Onsager's bound for Er¹⁹⁺

In atomic units and in the continuum, 49 electrons around a fixed charge 68 have H = Σ (pᵢ²/2 − 68/rᵢ) + Σ 1/rᵢⱼ, with 1176 pairs. Bound the lowest energy E.

Final and intermediate bounds are rounded outwards (lower ones down, upper ones up), with their coefficients rounded in the safe direction. Gaps and percentages come from the printed numbers.

1. Bare shells. The repulsion is positive and can be dropped. The levels −2312/n², with 2n² places each, fill as 2, 8, 18, 21, so E ≥ −2312·(2 + 8/4 + 18/9 + 21/16) = −33813/2 ≥ −16907.

2. Screened shells. Let v = δ/(e^(δr) − 1). Lowering the centrifugal 1/r² to v² + δv makes −68v solvable (Eckart), with levels −(68/n − nδ/2)²/2 for all ℓ < n. Once n²δ ≥ 136 a level counts as 0, which is higher. Their filled sum is at least
S = −(68 − δ/2)² − 4(34 − δ)² − 9(68/3 − 3δ/2)² − (21/2)(17 − 2δ)² = −33813/2 + 1666δ − 133δ²/2.
A cloud with potential Q(1/r − v) turns p²/2 − 68/r into Q/68 of the screened operator plus 1 − Q/68 of the bare one, and each is filled separately.

3. Onsager's inequality. The kernel (1 − e^(−μr))/r < 1/r is positive definite, and completing its square about a potential u(r)/r with u(0) = 0 gives Σ 1/rᵢⱼ ≥ Σ u(rᵢ)/rᵢ − ½∫(u′² + u″²/μ²)dr − 49μ/2. For u = Q(1 − rv) the integral term is Q²(δ + δ³/(5μ²))(15 − π²)/36, and (15 − π²)/36 < 1/7. The best μ/δ is near (4Q²/1715)^(1/3). Here and below, the rows show the best Q from a scan of integers, and a few others.
Q = 24, μ = 1.1δ: E ≥ (6/17)S − (11/17)·16907 − (576/7 + 576/(35·1.1²) + 49·1.1/2)δ ≥ −16907 + 465.1δ − 23.48δ², at least −14604 for δ = 9.9.
Q = 36, μ = 1.4δ: E ≥ (9/17)S − (8/17)·16907 − (1296/7 + 1296/(35·1.4²) + 49·1.4/2)δ ≥ −16907 + 643.6δ − 35.21δ², at least −13966 for δ = 9.1.
Q = 49, μ = 1.8δ: E ≥ (49/68)S − (19/68)·16907 − (2401/7 + 2401/(35·1.8²) + 49·1.8/2)δ ≥ −16907 + 792.2δ − 47.92δ², at least −13633 for δ = 8.3.
Q = 56, μ = 1.9δ: E ≥ (14/17)S − (3/17)·16907 − (3136/7 + 3136/(35·1.9²) + 49·1.9/2)δ ≥ −16907 + 852.6δ − 54.77δ², at least −13589 for δ = 7.8.

4. A trial state. For this bound, take the filling 1s² 2p⁶ 2s² 3d¹⁰ 3s² 3p⁶ 4f¹⁴ 4s² 4p⁵, which needn't be the atom's own. Average over determinants and drop exchange. By Newton's theorem each pair repels by at most ⟨1/r⟩ of its later member, so each subshell sees a point charge Z* and can be hydrogenic. Within a nodeless one there is a further factor 1 − C(4n, 2n)/16ⁿ, at most 5/8 for 1s, 0.73 for 2p, 0.78 for 3d and 0.81 for 4f. Some combination of hydrogenic 2p, 3p and 4p is orthogonal to the 2p and 3p already chosen, and serves as 4p with energy at most −Z*²/32; likewise for 2s, 3s, 3p and 4s.
1s²: Z* = 68 − 5/16 = 67.6875, energy −2·67.6875²/2 ≤ −4581
2p⁶: Z* = 68 − 2 − 2.5·0.73 = 64.175, energy −6·64.175²/8 ≤ −3088
2s²: Z* = 68 − 8 − 0.5 = 59.5, energy −2·59.5²/8 ≤ −885
3d¹⁰: Z* = 68 − 10 − 4.5·0.78 = 54.49, energy −10·54.49²/18 ≤ −1649
3s²: Z* = 68 − 20 − 0.5 = 47.5, energy −2·47.5²/18 ≤ −250
3p⁶: Z* = 68 − 22 − 2.5 = 43.5, energy −6·43.5²/18 ≤ −630
4f¹⁴: Z* = 68 − 28 − 6.5·0.81 = 34.735, energy −14·34.735²/32 ≤ −527
4s²: Z* = 68 − 42 − 0.5 = 25.5, energy −2·25.5²/32 ≤ −40
4p⁵: Z* = 68 − 44 − 2 = 22, energy −5·22²/32 ≤ −75
The sum gives E ≤ −11725.

Result: −13589 ≤ E ≤ −11725. Relative to the trial state's total binding, 11725, the gaps are 44.2% (no repulsion) and 15.9% (Onsager). Screening with Q = 56 closes 64.0% of the first gap.

Uncertified slack: at Q = 56 and δ = 7.8 the true one-particle levels are 1s² −2099.9, 2s² −384.6, 2p⁶ −380.5, 3s² −94.2, 3p⁶ −90.6, 3d¹⁰ −83.0, 4s² −22.1, 4p⁶ −19.7, 4d¹⁰ −14.9, 5s² −8.2, 5p¹ −7.4. They sum to about −9149, against (14/17)S − (3/17)·16907 ≈ −9537, so step 2 loses 388. A numerical mean field with exchange gives −12369, which is 644 below the trial bound. That leaves 832 of the gap 1864 to Onsager's step and that estimate's own error.

Second case. Onsager's bound for Au³⁰⁺. 49 electrons around a fixed charge 79 have H = Σ (pᵢ²/2 − 79/rᵢ) + Σ 1/rᵢⱼ, with 1176 pairs.

1. Bare shells. The levels −6241/(2n²), with 2n² places each, fill as 2, 8, 18, 21, so E ≥ −(6241/2)·(2 + 8/4 + 18/9 + 21/16) = −730197/32 ≥ −22820.

2. Screened shells. Their filled sum is at least
S = −(79 − δ/2)² − 4(79/2 − δ)² − 9(79/3 − 3δ/2)² − (21/2)(79/4 − 2δ)² = −730197/32 + 3871δ/2 − 133δ²/2.

3. One kernel for everything. The kernel w = 1/r − v has a positive Fourier transform (Mathieu's inequality), and w(0) = δ/2. So the w-energy of 49 unit charges and a central −Q, self-energies included, isn't negative: Σ 1/rᵢⱼ ≥ QΣ w(rᵢ) − (49 + Q²)δ/4.
Q = 24: E ≥ (24/79)S − (55/79)·22820 − (49/4 + 576/4)δ ≥ −22820 + 431.7δ − 20.21δ², at least −20520 for δ = 11.
Q = 33: E ≥ (33/79)S − (46/79)·22820 − (49/4 + 1089/4)δ ≥ −22820 + 524δ − 27.78δ², at least −20350 for δ = 9.4.
Q = 49: E ≥ (49/79)S − (30/79)·22820 − (49/4 + 2401/4)δ ≥ −22820 + 588δ − 41.25δ², at least −20730 for δ = 7.1.

4. Onsager's inequality. The kernel (1 − e^(−μr))/r < 1/r is positive definite, and completing its square about a potential u(r)/r with u(0) = 0 gives Σ 1/rᵢⱼ ≥ Σ u(rᵢ)/rᵢ − ½∫(u′² + u″²/μ²)dr − 49μ/2. The best μ/δ is near (4Q²/1715)^(1/3).
Q = 24, μ = 1.1δ: E ≥ (24/79)S − (55/79)·22820 − (576/7 + 576/(35·1.1²) + 49·1.1/2)δ ≥ −22820 + 465.1δ − 20.21δ², at least −20150 for δ = 12.
Q = 36, μ = 1.4δ: E ≥ (36/79)S − (43/79)·22820 − (1296/7 + 1296/(35·1.4²) + 49·1.4/2)δ ≥ −22820 + 643.6δ − 30.31δ², at least −19410 for δ = 11.
Q = 49, μ = 1.8δ: E ≥ (49/79)S − (30/79)·22820 − (2401/7 + 2401/(35·1.8²) + 49·1.8/2)δ ≥ −22820 + 792.2δ − 41.25δ², at least −19020 for δ = 9.6.
Q = 56, μ = 1.9δ: E ≥ (56/79)S − (23/79)·22820 − (3136/7 + 3136/(35·1.9²) + 49·1.9/2)δ ≥ −22820 + 852.6δ − 47.14δ², at least −18970 for δ = 9.

5. A trial state.
1s²: Z* = 79 − 5/16 = 78.6875, energy −2·78.6875²/2 ≤ −6191
2p⁶: Z* = 79 − 2 − 2.5·0.73 = 75.175, energy −6·75.175²/8 ≤ −4238
2s²: Z* = 79 − 8 − 0.5 = 70.5, energy −2·70.5²/8 ≤ −1242
3d¹⁰: Z* = 79 − 10 − 4.5·0.78 = 65.49, energy −10·65.49²/18 ≤ −2382
3s²: Z* = 79 − 20 − 0.5 = 58.5, energy −2·58.5²/18 ≤ −380
3p⁶: Z* = 79 − 22 − 2.5 = 54.5, energy −6·54.5²/18 ≤ −990
4f¹⁴: Z* = 79 − 28 − 6.5·0.81 = 45.735, energy −14·45.735²/32 ≤ −915
4s²: Z* = 79 − 42 − 0.5 = 36.5, energy −2·36.5²/32 ≤ −83
4p⁵: Z* = 79 − 44 − 2 = 33, energy −5·33²/32 ≤ −170
The sum is −16591, and rounding up, E ≤ −16590.

Result: −18970 ≤ E ≤ −16590. Relative to the trial state's total binding, 16590, the gaps are 37.6% (no repulsion), 22.7% (Onsager, one kernel) and 14.3% (Onsager). Screening with Q = 56 closes 61.8% of the first gap.

Uncertified slack: at Q = 56 and δ = 9 the true one-particle levels are 1s² −2876, 2s² −557, 2p⁶ −552, 3s² −158, 3p⁶ −154, 3d¹⁰ −145, 4s² −51, 4p⁶ −48, 4d¹⁰ −42, 4f³ −32. They sum to about −13774, against (56/79)S − (23/79)·22820 ≈ −14289, so step 2 loses 515. A numerical mean field with exchange gives −17422, which is 832 below the trial bound. That leaves 1033 of the gap 2380 to Onsager's step and that estimate's own error.